Bottom of the lowest band, from local energies, in an orthorhombic lattice with space group Pnnn

A particle in the infinite continuum has H = −∇² + V, where

V = 0.3 C₁ − 0.2 C₂ + 0.4 C₃
C₁ = sin x sin y
C₂ = sin y sin z
C₃ = cos x cos y cos z

The coordinates are the phases bᵢ·r of the cell's reciprocal basis, so ∇² = ∂x² + 0.75∂y² + 1.25∂z², with energies in units of ħ²b₁²/2m. Reciprocal vectors G = (h, j, l) have integer entries, and |G|² = h² + 0.75j² + 1.25l². Bound the least energy E₀, which is measured from V's mean.

Bounds are rounded outwards (lower ones down, upper ones up). Percentages come from the printed numbers.

Term by term V ≥ −(0.3×1 + 0.2×1 + 0.4×1) = −0.9, and subdividing the cell proves V ≥ v = −0.501. To improve on E₀ ≥ −0.501, write H = (∇ + ∇S)†·(∇ + ∇S) + ε, with S real and periodic. Here ε = V + ∇²S − |∇S|² is the local energy of exp(−S). The first term is nonnegative and annihilates exp(−S), so min ε ≤ E₀ ≤ max ε (Barta).

Build S from C₁, C₂ and C₃. Each symmetrized wave C below has −∇²C = tC, so its coefficient in ∇Cᵢ·∇Cⱼ is that in CᵢCⱼ times (tᵢ + tⱼ − t)/2.

wave | t | size at most
C₁ | 1.75 | 1
C₂ | 2 | 1
C₃ | 3 | 1
C₄ = sin x sin z | 2.25 | 1
C₅ = cos 2y | 3 | 1
C₆ = cos 2x | 4 | 1
C₇ = cos 2z | 5 | 1
C₈ = sin x cos 2y sin z | 5.25 | 1
C₉ = cos 2x cos 2y | 7 | 1
C₁₀ = cos 2y cos 2z | 8 | 1
C₁₁ = sin 2x sin 2y cos z | 8.25 | 1
C₁₂ = cos 2x cos 2z | 9 | 1
C₁₃ = cos x sin 2y sin 2z | 9 | 1
C₁₄ = cos 2x cos 2y cos 2z | 12 | 1

C₁² = 1/4 − (1/4) C₅ − (1/4) C₆ + (1/4) C₉, so |∇C₁|² = 7/16 − (1/16) C₅ + (1/16) C₆ − (7/16) C₉
C₁C₂ = (1/2) C₄ − (1/2) C₈, so ∇C₁·∇C₂ = (3/8) C₄ + (3/8) C₈
C₁C₃ = (1/4) C₁₁, so ∇C₁·∇C₃ = −(7/16) C₁₁
C₂² = 1/4 − (1/4) C₅ − (1/4) C₇ + (1/4) C₁₀, so |∇C₂|² = 1/2 − (1/8) C₅ + (1/8) C₇ − (1/2) C₁₀
C₂C₃ = (1/4) C₁₃, so ∇C₂·∇C₃ = −(1/2) C₁₃
C₃² = 1/8 + (1/8) C₅ + (1/8) C₆ + (1/8) C₇ + (1/8) C₉ + (1/8) C₁₀ + (1/8) C₁₂ + (1/8) C₁₄, so |∇C₃|² = 3/8 + (3/16) C₅ + (1/8) C₆ + (1/16) C₇ − (1/16) C₉ − (1/8) C₁₀ − (3/16) C₁₂ − (3/8) C₁₄

For S = s₁C₁ + s₂C₂ + s₃C₃, ε has mean −0.4375 s₁² − 0.5 s₂² − 0.375 s₃², and its terms include C₁ times 0.3 − 1.75 s₁, C₂ times −0.2 − 2 s₂ and C₃ times 0.4 − 3 s₃.

The coefficients 6/35, −0.1 and 2/15 would make ∇²S cancel V. Tuned for a term-by-term estimate, S = 0.17 C₁ − 0.1 C₂ + 0.13 C₃ gives
ε = −0.02398125 + 0.0025 C₁ + 0.01 C₃ + 0.01275 C₄ − 0.0001125 C₅ − 0.00391875 C₆ − 0.00230625 C₇ + 0.01275 C₈ + 0.0137 C₉ + 0.0071125 C₁₀ + 0.0193375 C₁₁ + 0.00316875 C₁₂ − 0.013 C₁₃ + 0.0063375 C₁₄.
The waves add up to at most 0.10700 in size, so E₀ ≥ −0.1310.

Tuned for the true minimum, S = 0.17 C₁ − 0.096 C₂ + 0.13 C₃ gives
ε = −0.02358925 + 0.0025 C₁ − 0.008 C₂ + 0.01 C₃ + 0.01224 C₄ − 0.0002105 C₅ − 0.00391875 C₆ − 0.00220825 C₇ + 0.01224 C₈ + 0.0137 C₉ + 0.0067205 C₁₀ + 0.0193375 C₁₁ + 0.00316875 C₁₂ − 0.01248 C₁₃ + 0.0063375 C₁₄.
At (0, π/2, 0), ε ≈ −0.0531, and subdivision proves −0.0551 ≤ ε ≤ 0.011 everywhere.

Since min ε is concave in S, it can be maximized numerically, and then proved by subdivision. The listed waves join S in order of their terms' sizes in the last ε above. The shortfall is measured from the upper end of −0.024429 ≤ E₀ ≤ −0.024428, which Ritz's method and a Schur complement give in 573 fully symmetric functions (the ground state is positive, so it has that symmetry).

waves in S | rounded coefficients of C₁, C₂, C₃ | E₀ ≥ | relative shortfall | time
C₁, C₂ and C₃ | 0.16, −0.096, 0.13 | −0.0537 | 120% | 0.1 s
+ C₉, C₁₁ | 0.16, −0.100, 0.13 | −0.0460 | 88% | 0.4 s
+ C₄, C₈, C₁₃ | 0.17, −0.097, 0.13 | −0.0412 | 69% | 0.4 s
+ C₅, C₆, C₇, C₁₀, C₁₂, C₁₄ | 0.17, −0.100, 0.13 | −0.0264 | 8.1% | 0.4 s
+ 14 more from the previous row's ε | 0.17, −0.100, 0.13 | −0.02481 | 1.6% | 0.8 s

Add one wave to C₁, C₂ and C₃ and optimize again, for six of the eleven others. C₄ with a rounded coefficient of 0.0053 gives E₀ ≥ −0.0523 (removing 4.8% of the shortfall), C₁₁ with 0.00035 gives −0.0529 (2.7%) and C₁₃ with −0.0020 gives −0.0528 (3.1%). C₈, C₉ and C₁₀ each remove little or nothing.

Second-order perturbation theory gives −0.3²×(1/4)/1.75 − 0.2²×(1/4)/2 − 0.4²×(1/8)/3 ≈ −0.024524, which is provably too low, by about 0.39% of |E₀|.